Entropy of a five-state model with exclusions on the square lattice

Each site of the infinite square lattice is in one of the states a, b, c, d, e. Nearest neighbours may not form the pairs ae, be, cd, dd or de, in either order. All allowed configurations have weight 1. Bound κ = lim Z^(1/N), where Z sums these weights on a rectangle of N sites with free boundaries. The entropy per site is ln κ.

Bounds are rounded outwards (lower ones down, upper ones up), and the gaps between them come from the printed numbers.

Let λₙ and μₙ be the growth factors of Z per row on an open strip and on a cylinder, with rows of n sites. Building Z column by column instead uses a matrix S that is symmetric, because the weights are mirror symmetric. Rayleigh's principle for S, with half of a strip as trial vector, gives κ^(n−m) ≥ λₙ/λₘ for odd m < n, and tr Sⁿ gives κⁿ ≤ μₙ for even n (Calkin–Wilf).

Each growth factor is the top eigenvalue of a transfer matrix T. Rows equivalent under spatial symmetry or exchanging a with b form one class, as do those joined by a slash, which continue alike. Entry (i, j) sums the weights of all rows of class j that can follow one of class i. Rows that are forbidden, or that nothing can follow, are left out.

Strip of 1, on a, c, d, e: T = [2 1 1 0; 2 1 0 1; 2 0 0 0; 0 1 0 1] has the characteristic factor x³ − 4x² + 6, so λ₁ ≈ 3.5141.
Strip of 2, on aa/ab, ac, ad, cc, ce, ee: T = [4 4 4 1 0 0; 4 4 2 1 1 0; 4 2 2 0 0 0; 4 4 0 1 2 1; 0 2 0 1 2 1; 0 0 0 1 2 1] maps (48, 44, 31, 40, 15, 7) to (532, 485, 342, 445, 165, 77), so 165/15 ≤ λ₂ ≤ 445/40. Numerically, λ₂ ≈ 11.055. Closing it changes nothing, so μ₂ = λ₂.
Strip of 3, on aaa/aab/aba, aac/abc, aad/abd, aca/acb, acc, ace, ada/adb, cac, cad, ccc, cce, cec, cee, dad, ece, eee: T = [8 8 8 4 4 0 4 2 4 1 0 0 0 2 0 0; 8 8 4 4 4 2 4 2 2 1 1 0 0 0 0 0; 8 4 4 4 2 0 4 0 0 0 0 0 0 0 0 0; 8 8 8 4 4 0 0 2 4 1 0 1 0 2 0 0; 8 8 4 4 4 2 0 2 2 1 1 1 1 0 0 0; 0 4 0 0 2 2 0 2 2 1 1 1 1 0 0 0; 8 8 8 0 0 0 0 2 4 0 0 0 0 2 0 0; 8 8 0 4 4 4 4 2 0 1 2 0 0 0 1 0; 8 4 0 4 2 2 4 0 0 0 0 0 0 0 0 0; 8 8 0 4 4 4 0 2 0 1 2 1 2 0 1 1; 0 4 0 0 2 2 0 2 0 1 2 1 2 0 1 1; 0 0 0 4 4 4 0 0 0 1 2 1 2 0 1 1; 0 0 0 0 2 2 0 0 0 1 2 1 2 0 1 1; 8 0 0 4 0 0 4 0 0 0 0 0 0 0 0 0; 0 0 0 0 0 0 0 2 0 1 2 1 2 0 1 1; 0 0 0 0 0 0 0 0 0 1 2 1 2 0 1 1] maps (128, 115, 80, 119, 106, 36, 90, 105, 73, 97, 34, 36, 15, 52, 13, 7) to (4547, 4083, 2852, 4223, 3774, 1282, 3190, 3736, 2604, 3449, 1205, 1295, 535, 1860, 461, 251), so 1205/34 ≤ λ₃ ≤ 1295/36. Numerically, λ₃ ≈ 35.545.
Cylinder of 3, on aaa/aab, aac/abc, aad/abd, acc, ccc, cce, cee, eee: T = [8 12 12 6 1 0 0 0; 8 12 8 6 1 1 0 0; 8 8 8 2 0 0 0 0; 8 12 4 6 1 2 1 0; 8 12 0 6 1 3 3 1; 0 4 0 4 1 3 3 1; 0 0 0 2 1 3 3 1; 0 0 0 0 1 3 3 1] maps (214, 198, 145, 183, 169, 59, 24, 13) to (7095, 6574, 4822, 6077, 5617, 1955, 797, 431), so 1955/59 ≤ μ₃ ≤ 4822/145. Numerically, μ₃ ≈ 33.200.
Cylinder of 4, on aaaa/aaab/aabb/abab, aaac/aabc/abac, aaad/aabd/abad, aacc/abcc, acac/acbc, acad/acbd, accc, acec, adad/adbd, cccc, ccce, ccee, cece, ceee, eeee: T = [16 32 32 16 8 16 8 0 8 1 0 0 0 0 0; 16 32 24 16 8 12 8 2 4 1 1 0 0 0 0; 16 24 24 8 4 8 2 0 4 0 0 0 0 0 0; 16 32 16 16 8 8 8 4 0 1 2 1 0 0 0; 16 32 16 16 8 8 8 4 4 1 2 0 1 0 0; 16 24 16 8 4 8 2 2 4 0 0 0 0 0 0; 16 32 8 16 8 4 8 6 0 1 3 2 1 1 0; 0 8 0 8 4 4 6 6 0 1 3 2 1 1 0; 16 16 16 0 4 8 0 0 4 0 0 0 0 0 0; 16 32 0 16 8 0 8 8 0 1 4 4 2 4 1; 0 8 0 8 4 0 6 6 0 1 4 4 2 4 1; 0 0 0 4 0 0 4 4 0 1 4 4 2 4 1; 0 0 0 0 4 0 4 4 0 1 4 4 2 4 1; 0 0 0 0 0 0 2 2 0 1 4 4 2 4 1; 0 0 0 0 0 0 0 0 0 1 4 4 2 4 1], so μ₄ ≈ 107.78.

Each eigenvalue lies between a Rayleigh quotient and the largest ratio (Tv)ᵢ/vᵢ of a positive vector (Collatz–Wielandt), and what follows uses those enclosures unrounded, or the exact values. The table takes the best m, and gives the least gap so far in ln κ over the entropy, Δ ≈ 1.17 per site. The time at n = 5 includes finding μ₅.
n | m | κ ≥ | κ ≤ | gap/Δ | time
2 | 1 | 3.1459 | 3.3250 | 4.7% | <0.01 s
3 | 1 | 3.1803 | – | 3.8% | <0.01 s
4 | 3 | 3.2186 | 3.2221 | 0.093% | 0.02 s
5 | 3 | 3.2189 | – | 0.085% | 0.07 s
6 | 5 | 3.21930 | 3.21944 | 0.0037% | 0.5 s
7 | 5 | 3.21930 | – | 0.0037% | 0.5 s
8 | 7 | 3.2193144 | 3.2193217 | 0.00019% | 19 s

Parity matters here: μ₃^(1/3) = 3.2140 is below κ.

Altogether 1.1691684 ≤ ln κ ≤ 1.1691707. With activities exp(∓0.005) for state c, μ₈ gives κ ≤ 3.2154740 and κ ≤ 3.2231977. By convexity, with κ ≥ 3.2193144, its share ρ of the sites obeys 0.2387 ≤ ρ ≤ 0.2412.